Casimir inequalities for a spin-(½, 3/2, 1) Heisenberg strip with three sites, one triangle and one pentagon per cell

Each cell n ∈ ℤ has spins aₙ, bₙ and cₙ of lengths ½, 3/2 and 1 (ħ = 1), and

H = Σₙ [4 (aₙ·bₙ + aₙ·cₙ + cₙ·aₙ₊₁ + bₙ·bₙ₊₁) + cₙ·cₙ₊₁].

Bound the ground-state energy per cell, e, in exact rationals by adding angular momenta.

Bounds and percentage ranges are rounded outwards (lower ends down, upper ends up), but a fraction's decimal after ≈ is rounded to the nearest. The gap and percentages come from the printed bounds.

Averaged over n, let x = ⟨aₙ·bₙ⟩, y = ⟨aₙ·cₙ + cₙ·aₙ₊₁⟩/2, z = ⟨bₙ·bₙ₊₁⟩ and u = ⟨cₙ·cₙ₊₁⟩, so that e = 4x + 8y + 4z + u. A block here is two groups of spins, with one coupling inside each and one between them. The pairs in a group of total length A add up to [A(A + 1) − Σs(s + 1)]/2, and groups of lengths A ≥ B have a scalar product in [−B(A + 1), AB]. A block's lowest level, averaged over its images under the lattice's symmetries, is a linear inequality on the means, and a linear program combines these.

Single bonds give x ≥ −5/4, y ≥ −1, z ≥ −15/4 and u ≥ −2, so e ≥ −5 − 8 − 15 − 2 = −30.

Blocks of three spins:
- a₁·(b₁ + c₁) ≥ −½×(5/2 + 1), so x + y ≥ −7/4 (the last optimum had −9/4).
- (c₁ + a₂ + c₂)² ≥ 3/4 (spin ½ or more) puts its three pairs' sum at or above (3/4 − 2×2 − 3/4)/2, so 2y + u ≥ −2 (was −4).
- With c₁ + c₂ of length 0, 1 or 2, 4 a₂·(c₁ + c₂) + c₁·c₂ is at least 0 − 2 = −2, −4 − 1 = −5 or −6 + 1 = −5, so 8y + u ≥ −5 (was −10).
- b₂·(b₁ + b₃) ≥ −3/2×(3 + 1), so z ≥ −3 (was −15/4).
Then e = 4(x + y) + (2/3)(2y + u) + (1/3)(8y + u) + 4z ≥ −7 − 4/3 − 5/3 − 12 = −22. An optimal point is x = −5/4, y = −1/2, z = −3, u = −1.

Blocks of four spins:
- b₂·(b₁ + a₂ + b₃) ≥ −3/2×(7/2 + 1), so x + 2z ≥ −27/4 (was −29/4).
Then e = 2(x + y) + 2(x + 2z) + (1/3)(2y + u) + (2/3)(8y + u) ≥ −7/2 − 27/2 − 2/3 − 10/3 = −21. An optimal point is x = −5/4, y = −1/2, z = −11/4, u = −1. Such blocks of five or six gain nothing in x, y, z and u alone.

Bring in the uncoupled p = ⟨bₙ·cₙ + cₙ·bₙ₊₁⟩/2, which must cancel in the end:
- With c₁ + b₂ + c₂ of length ½, 3/2, 5/2 or 7/2, 5 a₂·(c₁ + b₂ + c₂) + c₁·b₂ + c₁·c₂ + b₂·c₂ is at least −15/4 − 7/2 = −29/4, −25/4 − 2 = −33/4, −35/4 + 1/2 = −33/4 or −45/4 + 4 = −29/4, so 5x + 10y + u + 2p ≥ −33/4.
- With b₁ + b₂ of length 0, 1, 2 or 3, −c₁·(b₁ + b₂) + b₁·b₂ is at least 0 − 15/4 = −15/4, −1 − 11/4 = −15/4, −2 − 3/4 = −11/4 or −3 + 9/4 = −3/4, so z − 2p ≥ −15/4.
Then e = (3/4)(5x + 10y + u + 2p) + (1/4)(x + 2z) + (1/4)(2y + u) + (11/4)z + (3/4)(z − 2p) ≥ −99/16 − 27/16 − 1/2 − 33/4 − 45/16 = −311/16 = −19.4375. An optimal point is x = −3/4, y = −13/32, z = −3, u = −19/16, p = 3/8.

Bring in the uncoupled q = ⟨aₙ·bₙ₊₁ + bₙ·aₙ₊₁⟩/2, r = ⟨bₙ·cₙ₊₁ + cₙ·bₙ₊₂⟩/2 and t = ⟨bₙ·bₙ₊₂⟩, which must cancel in the end:
- Of the 15 choices of length for b₁ + b₂ + b₃ and c₁ + a₂ + c₂, −12 (b₁ + b₂ + b₃)·(c₁ + a₂ + c₂) + 4 (b₁·b₂ + b₁·b₃ + b₂·b₃) + 21 (c₁·a₂ + c₁·c₂ + a₂·c₂) is least at (½, ½), (3/2, ½) and (9/2, 5/2), the first giving −3 − 21 − 42 = −66, so −12x + 42y + 8z + 21u − 48p − 24q − 24r + 4t ≥ −66.
- Of the 15 choices of length for b₁ + b₂ + b₃ and c₁ + a₂ + c₂, −36 (b₁ + b₂ + b₃)·(c₁ + a₂ + c₂) + 20 (b₁·b₂ + b₁·b₃ + b₂·b₃) + 39 (c₁·a₂ + c₁·c₂ + a₂·c₂) is least at (½, ½), (7/2, 5/2) and (9/2, 5/2), the first giving −9 − 105 − 78 = −192, so −36x + 78y + 40z + 39u − 144p − 72q − 72r + 20t ≥ −192.
- With b₁ + a₂ + b₃ of length ½, 3/2, 5/2 or 7/2, 7 b₂·(b₁ + a₂ + b₃) + 3 (b₁·a₂ + b₁·b₃ + a₂·b₃) is at least −35/4 − 45/4 = −20, −105/4 − 27/4 = −33, −147/4 + 3/4 = −36 or −189/4 + 45/4 = −36, so 7x + 14z + 6q + 3t ≥ −36.
- With c₁ + a₂ + b₃ of length 0, 1, 2 or 3, −2 b₁·(c₁ + a₂ + b₃) + c₁·a₂ + c₁·b₃ + a₂·b₃ is at least 0 − 13/4 = −13/4, −3 − 9/4 = −21/4, −6 − 1/4 = −25/4 or −9 + 11/4 = −25/4, so y − 2p − q + r − 2t ≥ −25/4.
- With b₁ + b₃ of length 0, 1, 2 or 3, 2 b₂·(b₁ + b₃) + b₁·b₃ is at least 0 − 15/4 = −15/4, −5 − 11/4 = −31/4, −9 − 3/4 = −39/4 or −12 + 9/4 = −39/4, so 4z + t ≥ −39/4.
Then e = (7/568)(−12x + 42y + 8z + 21u − 48p − 24q − 24r + 4t) + (1/1704)(−36x + 78y + 40z + 39u − 144p − 72q − 72r + 20t) + (48/71)(5x + 10y + u + 2p) + (8/71)(7x + 14z + 6q + 3t) + (3/71)(8y + u) + (24/71)(y − 2p − q + r − 2t) + (254/213)z + (59/213)(4z + t) ≥ −231/284 − 8/71 − 396/71 − 288/71 − 15/71 − 150/71 − 254/71 − 767/284 = −2721/142 ≈ −19.1620. An optimal point is x = −307/568, y = −7/12, z = −3, u = −1/3, p = 1055/3408, q = 1723/3408, r = −143/3408, t = 9/4.

All two-group blocks of up to six among seven consecutive spins (ordered a₁, b₁, c₁, a₂, …), with 13 unknowns, stay at −2721/142. The uncoupled p, q, r and t were picked with hindsight, by trying subsets of the means in this program's certificate.

From above, take products of blocks in which two groups at full length are coupled to their least total spin. The projection theorem gives the moments, and a bond between blocks has their product. Periods of 1, 2 and 3 cells were searched.
- Single spins, repeated every two cells: point a₁, c₁, b₂ up and b₁, a₂, c₂ down. Then x = −3/4, y = (−2×1/2 + 2×1/2)/4 = 0, z = −9/4 and u = −1, so e ≤ −13.
- Pairs, repeated every two cells: couple c₁ with a₂ to total spin ½, pointing down, so that ⟨c₁·a₂⟩ = −1, ⟨cᶻ₁⟩ = −2/3 and ⟨aᶻ₂⟩ = 1/6; likewise c₂ with a₃, pointing up; point b₁ up and b₂ down. Then x = −1/4, y = (−2×1 + 2×1/9)/4 = −4/9, z = −9/4 and u = −4/9, so e ≤ −14.
- Up to five spins, repeated every two cells: couple b₁ + c₁ (spin 5/2) with a₁ to total spin 2, pointing up, so that ⟨a₁·b₁⟩ = −21/20, ⟨a₁·c₁⟩ = −7/10, ⟨bᶻ₁⟩ = 7/5, ⟨cᶻ₁⟩ = 14/15 and ⟨aᶻ₁⟩ = −1/3; likewise b₂ + c₂ with a₂, pointing down. Then x = −21/20, y = (2×14/45 − 2×7/10)/4 = −7/36, z = −49/25 and u = −196/225, so e ≤ −217/15 ≈ −14.4667.

Numerically, locally translation-invariant density matrices on 8 spins certify e ≥ −18.135 (2 s for the best cluster tried), and a matrix-product state of bond dimension 32 certifies e ≤ −17.228 (5 s). The gap between the rational bounds −2721/142 and −217/15 is 4.70, about 27% of |e| ≈ 17.228. By the numerical bounds, the rational lower bound's own error is 21 to 42% of that gap.

The matrix-product state has x = −0.5354, y = −0.5101, z = −2.7320, u = −0.0781, p = 0.0947, q = 0.3449, r = −0.1182 and t = 1.8330 (uncertified). Its excess over −2721/142, which includes its own error, is the sum of each inequality's slack times its multiplier:

inequality | slack | multiplier | product
−12x + 42y + 8z + 21u − 48p − 24q − 24r + 4t ≥ −66 | 24.8501 | 7/568 | 0.3063
−36x + 78y + 40z + 39u − 144p − 72q − 72r + 20t ≥ −192 | 65.8615 | 1/1704 | 0.0387
5x + 10y + u + 2p ≥ −33/4 | 0.5833 | 48/71 | 0.3943
7x + 14z + 6q + 3t ≥ −36 | 1.5726 | 8/71 | 0.1772
8y + u ≥ −5 | 0.8411 | 3/71 | 0.0355
y − 2p − q + r − 2t ≥ −25/4 | 1.4214 | 24/71 | 0.4805
z ≥ −3 | 0.2680 | 254/213 | 0.3196
4z + t ≥ −39/4 | 0.6550 | 59/213 | 0.1814

These products, from the rounded means, add up to 1.9335.

With coupling J on the u bonds, e = 4x + 8y + 4z + Ju. Keep to coupled pairs. Other blocks then matter too:
- c₁·c₂ ≤ 1×1, so u ≤ 1.
- a₂·(c₁ + b₂ + c₂) ≥ −½×(7/2 + 1), so x + 2y ≥ −9/4.
- c₂·(c₁ + c₃) ≥ −1×(2 + 1), so u ≥ −3/2.

J | optimal x, y, z, u | e ≥
0 to 1/2 | −3/4, −3/4, −3, 1 | −21 + J
1/2 to 4 | −5/4, −1/2, −11/4, −1 | −20 − J
4 to 16 | −5/4, −1/4, −11/4, −3/2 | −18 − (3/2)J